A particle in an octomino

· · · · A
B C D E F
G · H · ·

A to H are unit squares. Bound the lowest eigenvalue λ of the continuum −∇² in the lettered region, with ψ = 0 on its walls. Where is the coarse lower bound's slack?

Bounds are rounded outwards (lower ones down, upper ones up). Gaps come from the printed bounds.

Enlarging the region lowers λ, so the enclosing 5×3 box gives λ ≥ π²(1/25 + 1/9) ≥ 1.491. Rounding it into a disc of the same area 8 also lowers it (Faber–Krahn), so λ ≥ 2.4048²π/8 ≥ 2.271. Along a wall-to-wall chord of length ℓ, the kinetic energy is at least π²/ℓ² per unit probability. Summed over the axis-parallel chords through a point, 1/ℓ² is 1/25 + 1/4 = 29/100 in B, D and F; 1/25 + 1 = 26/25 in C and E; 1/4 + 1 = 5/4 in A, G and H. So λ ≥ 29π²/100 ≥ 2.862.

The inscribed 5×1 rectangle BCDEF gives λ ≤ 26π²/25 ≤ 10.27. A better trial state mixes the normalized ground states of four rectangles, each extended by zero: u₁ on BCDEF (5×1, level 10.27), u₂ on AF (1×2, level 12.34), u₃ on BG (1×2, level 12.34) and u₄ on DH (1×2, level 12.34). Where they overlap, (∫uᵢuⱼ, ∫∇uᵢ·∇uⱼ) is (0.104, 0.300) for u₁u₂ and u₁u₃; (0.338, 0.970) for u₁u₄. These are rounded to the safe side, and ψ = 5u₁ + u₂ + u₃ + 3u₄ has ∫ψ² ≥ 48.22 and ∫|∇ψ|² ≤ 427.59, so λ ≤ 8.868.

Hersch's method gives each shared edge its own number p, and adds p∫ψ² over that edge to the energy on one side and −p∫ψ² on the other, which changes nothing in total. Each square then separates into intervals with these Robin coefficients at their ends (∞ at walls), and λ is at least the lowest square's level. The table gives each interval's two coefficients and its ground state, with rounded constants and coordinates measured within the square, and adds up the exact levels, each rounded down.

square | x ends: ground state | y ends: ground state | level ≥
A | (∞, ∞): sin(πx) | (−1.7, ∞): sinh(1.55(1−y)) | 9.86 − 2.42 = 7.44
B | (∞, 0): sin(πx/2) | (1.7, ∞): sin(2.22(1−y)) | 2.46 + 4.94 = 7.40
C | (0, −1.5): cosh(1.62x) | (∞, ∞): sin(πy) | −2.64 + 9.86 = 7.22
D | (1.5, 1.5): cos(1.54x − 0.77) | (1.7, ∞): sin(2.22(1−y)) | 2.37 + 4.94 = 7.31
E | (−1.5, 0): cosh(1.62(1−x)) | (∞, ∞): sin(πy) | −2.64 + 9.86 = 7.22
F | (0, ∞): cos(πx/2) | (∞, 1.7): sin(2.22y) | 2.46 + 4.94 = 7.40
G | (∞, ∞): sin(πx) | (∞, −1.7): sinh(1.55y) | 9.86 − 2.42 = 7.44
H | (∞, ∞): sin(πx) | (∞, −1.7): sinh(1.55y) | 9.86 − 2.42 = 7.44

Hence λ ≥ 7.22, set by C and E. Subdividing tightens this. Each row below uses the optimal p on its grid for the lower bound, and Rayleigh–Ritz with piecewise biquadratic functions for the upper one. Graded parts grow as 1:3:5:… from both ends.

parts per side | numbers p | functions | lower | upper | gap/upper | time
1 | 7 | 15 | 7.32 | 8.23 | 11% | 6 ms
2 equal | 46 | 93 | 7.44 | 8.09 | 8.0% | 10 ms
4 equal | 220 | 441 | 7.69 | 8.02 | 4.1% | 20 ms
8 equal | 952 | 1905 | 7.84 | 7.99 | 1.9% | 80 ms
8 graded | 952 | 1905 | 7.910 | 7.977 | 0.84% | 80 ms
16 graded | 3952 | 7905 | 7.954 | 7.974 | 0.25% | 0.4 s

The certificate's 7.22 closes 85% of the gap between the chords' 2.862 and the upper bound 7.974.

With undivided squares, the best p makes all 8 levels equal, and their Lagrange multipliers act as probabilities. On the best trial state the 8 inequalities have a total slack of 7.974 − 7.32 ≈ 0.65. The shares, uncertified, are:

square | multiplier | trial probability | slack
D | 55.0% | 58.1% | 69.4%
C, E (each) | 12.4% | 12.2% | 6.8%
H | 14.2% | 12.1% | 7.4%
B, F (each) | 2.4% | 2.3% | 4.3%
A, G (each) | 0.6% | 0.4% | 0.6%
sum as rounded | 100.0% | 100.0% | 100.2%